²⁸Si in the d5/2–s1/2–d3/2 shell model with a Gaussian force

²⁸Si is modelled as six protons and six neutrons outside an inert ¹⁶O core, in the finite basis of the orbits 0d5/2, 1s1/2 and 0d3/2 at ε = 0, 0.9 and 5.1 MeV. They interact only through the force v exp(−r₁₂²/b²), for oscillator orbitals of length b, with v = −30, −30, 0 and 0 MeV in triplet-even, singlet-even, triplet-odd and singlet-odd states. Bound the ground-state energy E, the lowest of 93,710 levels.

Bounds are rounded outwards (lower ones down, upper ones up). Gaps come from the printed numbers, and each set of other percentages is rounded to sum to 100%, counting any unlisted rest.

Diagonal elements of the interaction V, in MeV:
d5/2–d5/2, J = 0…5: −2.48, −1.45, −0.89, −1.20, −0.47, −2.35
d5/2–s1/2, J = 2, 3: −0.93, −2.32 (T = 0) and −1.39, 0 (T = 1)
d5/2–d3/2, J = 1…4: −3.16, −1.85, −1.04, −2.35 (T = 0) and 0, −0.44, 0, −1.88 (T = 1)
s1/2–s1/2, J = 0, 1: −2.44, −2.44
s1/2–d3/2, J = 1, 2: −2.32, −1.39 (T = 0) and 0, −0.93 (T = 1)
d3/2–d3/2, J = 0…3: −1.65, −1.37, −0.52, −1.97
Between J = 0 pairs in d5/2, s1/2, d3/2, V ≈ [−2.48, −0.80, −2.03; −0.80, −2.44, −0.66; −2.03, −0.66, −1.65].

Average over all determinants of protons (d5/2)⁶, neutrons (d5/2)⁶. Pair counts times means of the unrounded V, isospin 0 then 1, are 21·(−1.8390) + 45·(−0.7441) for d5/2–d5/2. With Σε = 0, this centroid gives E ≤ −72.10.

H is the sum over 66 pairs of V + (ε₁ + ε₂)/11, whose lowest eigenvalues, with their (J, T), are at least −4.329 (0, 1), −4.307 (1, 0), −3.062 (3, 0) and −2.897 (2, 1). So E ≥ 66·(−4.329) ≥ −285.72. By Yang's bound one pair state holds at most 12·14/(2·24) = 7/2 pairs, so filling the multiplets gives E ≥ (21/2)·(−4.329) + (21/2)·(−4.307) + (49/2)·(−3.062) + (41/2)·(−2.897) ≥ −225.09.

Minimizing ⟨H⟩ over two-body density matrices that obey necessary conditions gives a lower bound. Coupled to good angular momentum, the matrix has 63 entries. D, Q and G require ⟨O†O⟩ ≥ 0 for O = aa, a†a† and a†a, and T1 and T2 require ⟨O†O + OO†⟩ ≥ 0 for a†a†a† and a†a†a, in blocks labelled by the rank and isospin of O. Where a row's optimum clearly violates a block not yet imposed, one is named.
conditions | blocks, largest size | E ≥ | gap | violated eigenvalue | time
D | 10, 5 | −285.70 | 2123% | G(1, 0): −6.1 | 20 ms
DQ | 20, 5 | −283.00 | 2095% | G(1, 0): −5.0 | 40 ms
DG | 22, 8 | −88.66 | 72% | Q(3, 0): −0.15 | 60 ms
DQG | 32, 8 | −87.34 | 59% | T2(5/2, 1/2): −0.19 | 60 ms
+T1 | 45, 22 | −85.83 | 43% | T2(5/2, 1/2): −0.11 | 0.1 s
+T2 | 60, 66 | −83.25 | 16% | – | 1 s
From above, Hartree–Fock (0.1 s) gives −78.12 and diagonalization (93,710 states, 10 s) gives −81.71. So −83.25 ≤ E ≤ −81.71 MeV, with the lower bound from the +T2 row, whose own certificate isn't printed. Gaps to that upper bound are shares of 9.61 MeV, the trial state's gain below the centroid.

In the trial state, the DQG certificate's squares make up its gap of 5.63 MeV (G 70%, Q 21%, D 9%). Of its 12 G blocks, these matter most. Listed, from unrounded values, are the lowest eigenvalue at the DQ optimum, the MeV lost if the block is dropped, its squares' value in the trial state, and the main transitions in its leading square.
block | eigenvalue | loss | value | transitions
(0, 1) | −2.32 | 26 | 0.002 | 49% d5/2→d5/2, 36% d3/2→d3/2, 15% s1/2→s1/2
(1, 0) | −5.00 | 26 | 0.28 | 47% d3/2→d5/2, 20% d5/2→d5/2, 16% s1/2→s1/2
(1, 1) | −1.33 | 12 | 0.88 | 48% d3/2→d5/2, 22% d5/2→d5/2, 15% s1/2→s1/2
(2, 1) | −2.32 | 2.5 | 0.66 | 34% d3/2→d5/2, 27% d3/2→s1/2, 21% s1/2→d5/2
(3, 0) | −5.00 | 2.0 | 0.66 | 48% d3/2→d5/2, 18% d3/2→d3/2, 13% d5/2→d3/2
(2, 0) | −5.00 | 1.6 | 0.65 | 48% d3/2→d5/2, 28% d3/2→s1/2, 11% s1/2→d3/2
(3, 1) | −1.33 | 1.0 | 0.68 | 29% d5/2→s1/2, 24% d5/2→d5/2, 20% d3/2→d5/2
(4, 0) | −0.34 | 0.063 | 0.11 | 76% d3/2→d5/2, 24% d5/2→d3/2

The orbits' occupations (uncertified), and the number of pairs in the fullest J = 0 isotriplet, with I the total spin:
optimum | d5/2 | s1/2 | d3/2 | pairs | ⟨I²⟩
DQ | 6.00 | 2.00 | 4.00 | 24.09 | −606.2
DQG | 7.17 | 2.64 | 2.19 | 3.24 | 0.01
+T1 | 7.52 | 2.74 | 1.74 | 3.34 | 0.1
+T2 | 7.89 | 2.93 | 1.19 | 2.87 | 1.9
Hartree–Fock | 7.60 | 2.82 | 1.57 | 1.83 | 19.4
diagonalization | 7.80 | 2.90 | 1.30 | 2.88 | 0

With ⟨H⟩ ≤ −81.71 added, the last rung proves that the lowest state has, on average, 6.45 to 9.56 nucleons in d5/2, 1.39 to 3.82 in s1/2 and 0.30 to 2.46 in d3/2. So d5/2 holds at least 2.44 fewer than the 12 of simple filling.